Lower bounds from smaller clusters, for an exciton on a neutral donor with hole mass 10 and electron masses 5 and 1

Four point charges move in continuous three-dimensional space, with H = Σ pᵢ²/2mᵢ + Σᵢ<ⱼ qᵢqⱼ/rᵢⱼ and ħ = 1. Particles 1 to 4 have charges +1, +1, −1, −1 and masses ∞, 10, 5, 1. E is the bottom of the spectrum. Labels such as 13 name groups of particles. Bound E by splitting H.

Bounds are rounded outwards (lower ones down, upper ones up). Gaps, and percentages of them, come from the printed numbers.

If H is split into pieces, E is at least the sum of their ground energies. An attraction −g/r with kinetic energy νk²/2, where the momentum k is conjugate to the separation, has the ground energy −g²/(2ν). An isolated pair has ν = 1/mᵢ + 1/mⱼ:
attracting pairs | g | ν | energy alone
13 | 1 | 0.2 | −2.5
14 | 1 | 1 | −0.5
23 | 1 | 0.3 | −5/3
24 | 1 | 1.1 | −5/11

Drop the repulsions (12, 34) and divide each particle's kinetic energy equally among its attractions. Rounded down, the pairs get ν₁₃ = 0.1; ν₁₄ = 0.5; ν₂₃ = 0.15; ν₂₄ = 0.55, so E ≥ −½[1/0.1 + 1/0.5 + 1/0.15 + 1/0.55] ≥ −10.2425. Better, particle 2 gives all to 23; 3 gives 0.75 to 13 and 0.25 to 23; 4 gives 0.5 to 14 and 0.5 to 24. Then ν₁₃ = ν₂₃ = 0.15; ν₁₄ = ν₂₄ = 0.5, and E ≥ −½[2 × 1/0.15 + 2 × 1/0.5] ≥ −8.6667.

Any combination Σcₙpₙ with cⱼ − cᵢ = 1 (and c₁ = 0) is conjugate to the separation of i and j. A semidefinite program picks
k₁₃ = 0.31p₂ + p₃ + 0.1p₄, ν₁₃ = 0.1647
k₁₄ = 0.04p₂ + 0.01p₃ + p₄, ν₁₄ = 0.533
k₂₃ = −0.6p₂ + 0.4p₃ − 0.15p₄, ν₂₃ = 0.217
k₂₄ = −0.09p₂ − 0.02p₃ + 0.91p₄, ν₂₄ = 0.548
To three decimals, Σνk² is 0.099p₂² + 0.2p₃² + 0.993p₄² + 0.002p₂·p₄ − 0.002p₃·p₄, and twice the kinetic energy is 0.1p₂² + 0.2p₃² + p₄². Unrounded, the latter minus the former is positive semidefinite. So E ≥ −½[1/0.1647 + 1/0.533 + 1/0.217 + 1/0.548] ≥ −7.1905.

A triple can also keep part of a repulsion. Each takes a positive part of the kinetic form, which fixes its three ν (rounded here, with their shares of the isolated values; the rest of each is spent in triples that lack that pair). Its energy is at least inf (hφ)/φ for its Hamiltonian h and any φ > 0 (Barta). Here log φ is a polynomial of 255 terms in compactified distances, and Bernstein expansions verify the infimum. With optimized shares:
134: potential −0.36/r₁₃ − 0.81/r₁₄ + 0.71/r₃₄, with ν₁₃ = 0.06993 (35%), ν₁₄ = 0.34605 (35%), ν₃₄ = 0.29510 (25%). Its pair 14 alone would have −0.9480, and the triple is above −0.95733.
234: potential −0.16/r₂₃ − 0.56/r₂₄ + 0.29/r₃₄, with ν₂₃ = 0.05604 (19%), ν₂₄ = 0.43580 (40%), ν₃₄ = 0.24003 (20%). Its pair 24 alone would have −0.3598, and the triple is above −0.36230.
123: potential −0.64/r₁₃ − 0.84/r₂₃ + 0.9/r₁₂, with ν₁₃ = 0.1296 (65%), ν₂₃ = 0.2232 (74%), ν₁₂ = 0.0191 (19%). Its pair 13 alone would have −1.580, and the triple is above −1.59545.
124: potential −0.19/r₁₄ − 0.44/r₂₄ + 0.1/r₁₂, with ν₁₄ = 0.3915 (39%), ν₂₄ = 0.4436 (40%), ν₁₂ = 0.0016 (1.6%). Its pair 24 alone would have −0.2182, and the triple is above −0.28233.
So E ≥ −0.95733 − 0.36230 − 1.59545 − 0.28233 ≥ −3.1975.

Alternatively, keep all six forces. At each distance R of its nuclei, a hydrogen molecule's electrons lie above the clamped curve W(R), which includes 1/R and is bounded below separately. Let −ε(s) be the resulting lower bound on the nuclear motion sk²/2 + W, so that ε(0) = 1.1746. Let 3 and 4 play the molecule's electrons, with an inverse mass of at least a = 0.2, and keep only the relative motion of 1 and 2, whose inverse masses, rounded down, add up to ν = 0.1. Scaling gives s = ν/a ≥ 0.5, and E ≥ −ε/a = −1.0194/0.2 ≥ −5.0970.

From above, 200 correlated Gaussians give E ≤ −2.9563, in ball arithmetic. Relative to that energy:
pieces | E ≥ | gap | seconds
pairs, equal shares | −10.2425 | 246% | –
pairs, tuned shares | −8.6667 | 193% | –
pairs, mixed momenta | −7.1905 | 143% | 0.03
triples | −3.1975 | 8.2% | 93
one hydrogen molecule | −5.0970 | 72% | –
Thus −3.1975 ≤ E ≤ −2.9563, from the row for triples. Triples close 94% of the gap that pairs leave.

The rest is uncertified. The triples' own trial energies add up to −3.1645, so up to about 14% of their gap comes from bounding them, and the rest from the splitting. With the repulsions dropped, the best triples would give about −6.89. In the Gaussian state the repulsion is 0.577 (12) and 0.444 (34), or 24% of the pairs' gap of 4.2342. Each triple's mean in that state exceeds its bound. The last column is the loss, relative to |E|, of the best splitting without that triple and its copies.
triple | mean | excess, over all copies | loss without it
134 | −0.87265 | 0.08468 | 16%
234 | −0.28535 | 0.07695 | 5.9%
123 | −1.55628 | 0.03917 | 76%
124 | −0.24212 | 0.04021 | 2.4%

The relaxations' optimal ⟨1/r⟩, beside the Gaussian state's:
pairs | coupling | pairs' optimum | triples' optimum | Gaussians
12 | +1 | dropped | 0.78 | 0.577
13 | −1 | 6.07 | 4.2 | 4.94
14 | −1 | 1.88 | 0.81 | 0.454
23 | −1 | 4.61 | 1.4 | 0.634
24 | −1 | 1.82 | 1.1 | 0.910
34 | +1 | dropped | 0.38 | 0.444